The 4fπ level of NHe⁸⁺ at R = 1.5 bohr

An electron in ℝ³ has H = −½Δ − 7/r_A − 2/r_B in atomic units, with A and B fixed 1.5 apart. In ξ = (r_A+r_B)/1.5 and η = (r_B−r_A)/1.5, 4fπ has axial angular momentum m = 1, no node in ξ and 2 nodes in η. We enclose the 4fπ eigenvalue E.

Bounds are rounded outwards (lower ones down, upper ones up). Gaps and percentages come from the printed numbers, unless stated otherwise.

At R = 0 the level is the 4f state of charge 9, at −81/32. 2pπ, 3dπ and 4fπ never cross, so at large R they end at −49/8 (n = 2 on A), −49/18 (n = 3 on A) and −49/32 (n = 4 on A), 4fπ with parabolic numbers n₁ = 0, n₂ = 2.

With E = −(8/9)p², 2r_Ar_B(H−E) splits into
X = −∂(ξ²−1)∂ + 1/(ξ²−1) + p²(ξ²−1) − 13.5ξ on ξ > 1 and Y = −∂(1−η²)∂ + 1/(1−η²) + p²(1−η²) − 7.5η on |η| < 1.
Let α be X's lowest eigenvalue, and β Y's third. Both grow with p, and they cancel at the p of 4fπ. So any p and λ with α ≥ λ ≥ −β prove E ≥ −(8/9)p², and the reverse inequalities prove the reverse.

For a lower bound take p = 1.74 and λ = −14.05, and put ν = 13.5/2p = 225/58 and x = 3.48(ξ−1). Expand in Laguerre functions, f = √x e^(−x/2) Σ cₖLₖ⁽¹⁾(x), whose squared norms go as the binomials C(k+1,1). X is the diagonal 6.96(k+1) − ν(ν−1) − 13.5, plus D†D with D = x d/dx + x/2 − 167/58, minus 1.74/(x+6.96). D†D is a sum of squares that link neighbouring k. The last term is −1/4 plus more squares, since f²x/(x+6.96) is the minimum of (f−d)² + xd²/6.96 over a second series d with coefficients dₖ. Dropping the squares that reach k ≥ 3 can only lower X + 14.05. It leaves a diagonal tail ≥ 16.9 and this form, exact in the proof and rounded here:
−3.910c₀² + 6.101c₁² + 30.03c₂² + (2.379c₀ + 2c₁)² + 2(1.379c₁ + 3c₂)² + 0.25(c₀ − d₀)² + 0.5(c₁ − d₁)² + 0.75(c₂ − d₂)² + 0.07184(d₀ − d₁)² + 0.2155(d₁ − d₂)².
Gaussian elimination, here and below on the exact form, gives the pivots 0.322 (d₀), 1.81 (c₀), 0.770 (d₁), 1.71 (c₁), 0.899 (d₂), 8.72 (c₂). Each negative one counts an eigenvalue under λ, and with no negative pivot, α ≥ −14.05.

On series Σ (2l+1)uₗPₗ⁽¹⁾(η) of associated Legendre functions, Y − 14.05 has the form Σ C(l+1,2)[(2l+1)(l²+l−21.55)uₗ² + 7.5(l+2)(uₗ−uₗ₊₁)² + 3.0276(l+2)(l+3)(uₗ−uₗ₊₂)²/(2l+3)]. Dropping the squares that reach l ≥ 7 leaves a tail ≥ 34.45 and this symmetric 6×6 band matrix:
l | diagonal | to l+1 | to l+2 | pivot
1 | −28.88 | −22.5 | −7.266 | −28.9
2 | −94.80 | −90 | −25.95 | −77.3
3 | −18.28 | −225 | −60.55 | 75.6
4 | 677.1 | −450 | −115.6 | 174
5 | 2692 | −787.5 | – | 524
6 | 6486 | – | – | 3702
With 2 negative pivots, β ≥ 14.05 and E ≥ −(8/9)(1.74)² ≥ −2.692.

For an upper bound keep every square, but set the coefficients with k ≥ 3 or l ≥ 7 to zero, which can only raise α and β. At p = 1.73, λ = −14.1 and ν = 675/173, X + 14.1 gives
−4.052c₀² + 5.736c₁² + 29.36c₂² + (2.402c₀ + 2c₁)² + 2(1.402c₁ + 3c₂)² + 3(0.4017c₂)² + 0.25(c₀ − d₀)² + 0.5(c₁ − d₁)² + 0.75(c₂ − d₂)² + 0.07225(d₀ − d₁)² + 0.2168(d₁ − d₂)² + 0.4335d₂²,
which is about −1.6 at (d₀, c₀, d₁, c₁, d₂, c₂) = (7, 10, −2, −4, 0, 1), so α < −14.1. Y − 14.1 gives Σ C(l+1,2)[(2l+1)(l²+l−21.6)uₗ² + 7.5(l+2)(uₗ−uₗ₊₁)² + 2.9929(l+2)(l+3)(uₗ−uₗ₊₂)²/(2l+3)]:
l | diagonal | to l+1 | to l+2 | pivot
1 | −29.12 | −22.5 | −7.183 | −29.1
2 | −95.85 | −90 | −25.65 | −78.5
3 | −21.16 | −225 | −59.86 | 71.5
4 | 670.9 | −450 | −114.3 | 134
5 | 2877 | −787.5 | – | 11.7
6 | 8033 | – | – | −139323
With 3 negative pivots, β < 14.1 and E < −2.660.

Keeping N Laguerre and L Legendre terms, and tuning p, gives these bounds on E. The spreads are the distances between the two bounds on α, and on β, at the true p.
N | L | α spread | β spread | lower | upper | gap/(−E) | time
0 | 0 | – | – | −8.06 | none | – | 8 ms
2 | 4 | 0.5 | 2 | −3.08 | −2.59 | 18% | 10 ms
3 | 6 | 0.002 | 0.02 | −2.6779 | −2.6733 | 0.17% | 70 ms
3 | 8 | 0.002 | 2×10⁻⁵ | −2.67382 | −2.67350 | 0.012% | 10 ms
4 | 8 | 8×10⁻⁶ | 2×10⁻⁵ | −2.6736363 | −2.6736306 | 0.00021% | 10 ms
5 | 10 | 2×10⁻⁷ | 5×10⁻⁹ | −2.673631419 | −2.673631377 | 1.6×10⁻⁶% | 10 ms
The first row, with no squares, solves 4p + 6.75/p − 45.5625/p² = 9.25. With long cuts but one whole group of squares omitted, the bound is −5.20 without 7.5(1−η) (94% too low), −3.36 without D†D (26% too low), −3.11 without p²(1−η²) (16% too low) and −2.691 without the differences of the dₖ (0.65% too low).

Uncertified, the eigenfunctions of X and Y for 4fπ have ⟨ξ⟩ = 2.118, ⟨ξ²⟩ = 4.930, ⟨η⟩ = −0.123 and ⟨η²⟩ = 0.450. So ⟨1/r_A⟩ = (4/3)(2.118 − 0.123)/(4.930 − 0.450) = 0.594, ⟨1/r_B⟩ = (4/3)(2.118 + 0.123)/(4.930 − 0.450) = 0.667. Their unrounded values give ⟨−½Δ⟩ = 2.81 and, by the virial theorem, dE/dR = −0.094.

Changing B's charge at R = 1.5, cuts that reach a gap of 0.01% before rounding give:
Z_B | p | N | L | E
0 | 1.3 | 4 | 7 | [−1.5314, −1.5312]
0.5 | 1.4 | 4 | 7 | [−1.7814, −1.7811]
1 | 1.5 | 4 | 7 | [−2.0549, −2.0546]
1.5 | 1.6 | 4 | 7 | [−2.3523, −2.3521]
2 | 1.7 | 4 | 7 | [−2.6738, −2.6736]
2.5 | 1.8 | 4 | 7 | [−3.0190, −3.0187]
3 | 2.0 | 4 | 7 | [−3.3867, −3.3864]